Periodic minorants for the fluxonium potential 0.5φ² − 6 cos φ − 3 cos 2φ

A Josephson junction shunted by an inductor, at zero flux, has H = 4n² + V in units of its charging energy, with V = 0.5φ² − 6 cos φ − 3 cos 2φ. Here n = −i d/dφ, and φ runs over the whole line. Bound the two lowest levels, E₀ and E₁.

Bounds, including those on π² and E₁ − E₀, are rounded outwards (lower ones down, upper ones up). Gaps come from the printed numbers.

Replacing the cosines by −9 leaves an oscillator of frequency √8, so E₀ ≥ −7.59 and E₁ ≥ −4.76. To do better, take a whole number M, put z = cos(φ/M), and keep the first J of the positive terms in φ² = M²[2(1 − z) + (1/3)(1 − z)² + (4/45)(1 − z)³ + …], for |φ| ≤ πM. Neumann cuts at ±πM only lower the levels, so in each parity the lesser of the inner level and the least V outside is a lower bound. With M = 3, V > 35.1 outside, as π² > 9.8, and J = 1 gives V ≥ −96z⁶ + 144z⁴ − 24z³ − 54z² + 9z + 12 inside. The inner problem's lowest even and odd states ψ have the sign of a factor G, so μₜ = ∫zᵗGψ dφ are moments of a positive measure (Handy and Bessis). Write (H − E)Gh(z) = GR, with primes for d/dz. Then ∫GRψ dφ = 0 is their recursion.
For E₀, with G = 1 and μ₀ = 1:
  R = ((4/9)z² − 4/9)h″ + (4/9)zh′ + (−96z⁶ + 144z⁴ − 24z³ − 54z² + 9z + 12 − E)h
  −96μₜ₊₆ + 144μₜ₊₄ − 24μₜ₊₃ − 54μₜ₊₂ + 9μₜ₊₁ + [(4/9)(t² + 27) − E]μₜ − (4/9)t(t − 1)μₜ₋₂ = 0
  μ₆ = (12 − E + 9μ₁ − 54μ₂ − 24μ₃ + 144μ₄)/96
  μ₇ = (112μ₁ − 9Eμ₁ + 81μ₂ − 486μ₃ − 216μ₄ + 1296μ₅)/864
  μ₈ = (308 − 27E + 243μ₁ − 1210μ₂ − 18Eμ₂ − 486μ₃ + 2916μ₄ − 432μ₅)/1728
At E = −4,
  h = z⁸ − 5z⁶ + 5.5z⁵ + z⁴ − 4.9z³ + 3.38z² − 1.14z + 0.1973
  h′ = 8z⁷ − 30z⁵ + 27.5z⁴ + 4z³ − 14.7z² + 6.76z − 1.14
  h″ = 56z⁶ − 150z⁴ + 110z³ + 12z² − 29.4z + 6.76
  R = −96z¹⁴ + 624z¹² − 552z¹¹ − 870z¹⁰ + 1391.4z⁹ + (442/225)z⁸ − 962.16z⁷ + (4454891/11250)z⁶ + (39922/225)z⁵ − (912049/11250)z⁴ − (335498/5625)z³ + (1522861/45000)z² − 3.9043z + 857/5625
R is positive for −1 < z < 1, with minimum 1.1×10⁻⁴ at z ≈ 0.910. As h > 0 too, the local energy E + R/h exceeds E, and E₀ > −4 (Barta).
For E₁, with G = sin(φ/6) and μ₀ = 1:
  R = ((4/9)z² − 4/9)h″ + ((8/9)z + 4/9)h′ + (−96z⁶ + 144z⁴ − 24z³ − 54z² + 9z + 109/9 − E)h
  −96μₜ₊₆ + 144μₜ₊₄ − 24μₜ₊₃ − 54μₜ₊₂ + 9μₜ₊₁ + [(1/9)(4t² + 4t + 109) − E]μₜ + (4/9)tμₜ₋₁ − (4/9)t(t − 1)μₜ₋₂ = 0
  μ₆ = (109 − 9E + 81μ₁ − 486μ₂ − 216μ₃ + 1296μ₄)/864
  μ₇ = (4 + 117μ₁ − 9Eμ₁ + 81μ₂ − 486μ₃ − 216μ₄ + 1296μ₅)/864
  μ₈ = (311 − 27E + 259μ₁ − 1192μ₂ − 18Eμ₂ − 486μ₃ + 2916μ₄ − 432μ₅)/1728
At E = 3,
  h = z⁸ − z⁶ − 0.3z⁵ + 0.3z⁴ + 0.4z³ − 0.2z + 0.1023
  h′ = 8z⁷ − 6z⁵ − 1.5z⁴ + 1.2z³ + 1.2z² − 0.2
  h″ = 56z⁶ − 30z⁴ − 6z³ + 3.6z² + 2.4z
  R = −96z¹⁴ + 240z¹² + 4.8z¹¹ − 226.8z¹⁰ − 48.6z⁹ + (6548/45)z⁸ + (3616/45)z⁷ − (341203/3750)z⁶ − 57.1z⁵ + (77246/1875)z⁴ + (194879/11250)z³ − (125863/15000)z² − (64379/30000)z + 37943/45000
R is positive for −1 < z < 1, with minimum 0.0015 at z ≈ 0.819. Also h > 0, so E₁ > 3.

The table has the best bounds found for other M and J too, each with an exactly checked h. Diagonalization guides the choice of M, E and the highest moment, and the times leave out the lower orders run first. The gap is from E₀'s lower bound to its best upper bound, which is given below, relative to E₁ − E₀ ≈ 8.74.

M | J | highest moment in either parity | E₀ ≥ | E₁ ≥ | gap | seconds
3 | 1 | 32 | −3.6059 | 5.091 | 3.8×10⁻⁴ | 1
3 | 2 | 32 | −3.60274 | 5.1327 | 1.7×10⁻⁵ | 1
4 | 1 | 40 | −3.6045 | 5.111 | 2.2×10⁻⁴ | 2
4 | 3 | 48 | −3.6025968 | 5.13715 | 3.4×10⁻⁷ | 3
5 | 4 | 56 | −3.60259452 | 5.1372939 | 8.4×10⁻⁸ | 7
6 | 8 | 64 | −3.60259421 | 5.13729761 | 4.8×10⁻⁸ | 12

For M = 4 and J = 3 the potential is (−17280z⁸ + 34560z⁶ − 23760z⁴ − 32z³ + 6696z² − 1056z + 467)/45. Moments up to z⁸, z¹², z¹⁶, z²⁰, z²⁴, z³² and z⁴⁰ give E₀ ≥ −9.1, −5.1, −4.00, −3.672, −3.6123, −3.60272 and −3.6025968.

From above, a Gaussian of variance v, and φ times it, have the energies
  1/v + 0.5v − 6 exp(−0.5v) − 3 exp(−2v)
  3/v + 1.5v − 6(1 − v) exp(−0.5v) − 3(1 − 4v) exp(−2v)

oscillator states of each parity | v | E₀ ≤ | E₁ ≤
1 | 0.4 | −3.560 | 5.97
4 | 0.4 | −3.60180 | 5.187
12 | 0.4 | −3.60259377 | 5.137370
45 | 0.6 | −3.60259379 | 5.13729782

So the best bounds put the transition energy E₁ − E₀ in [8.73989140, 8.73989203].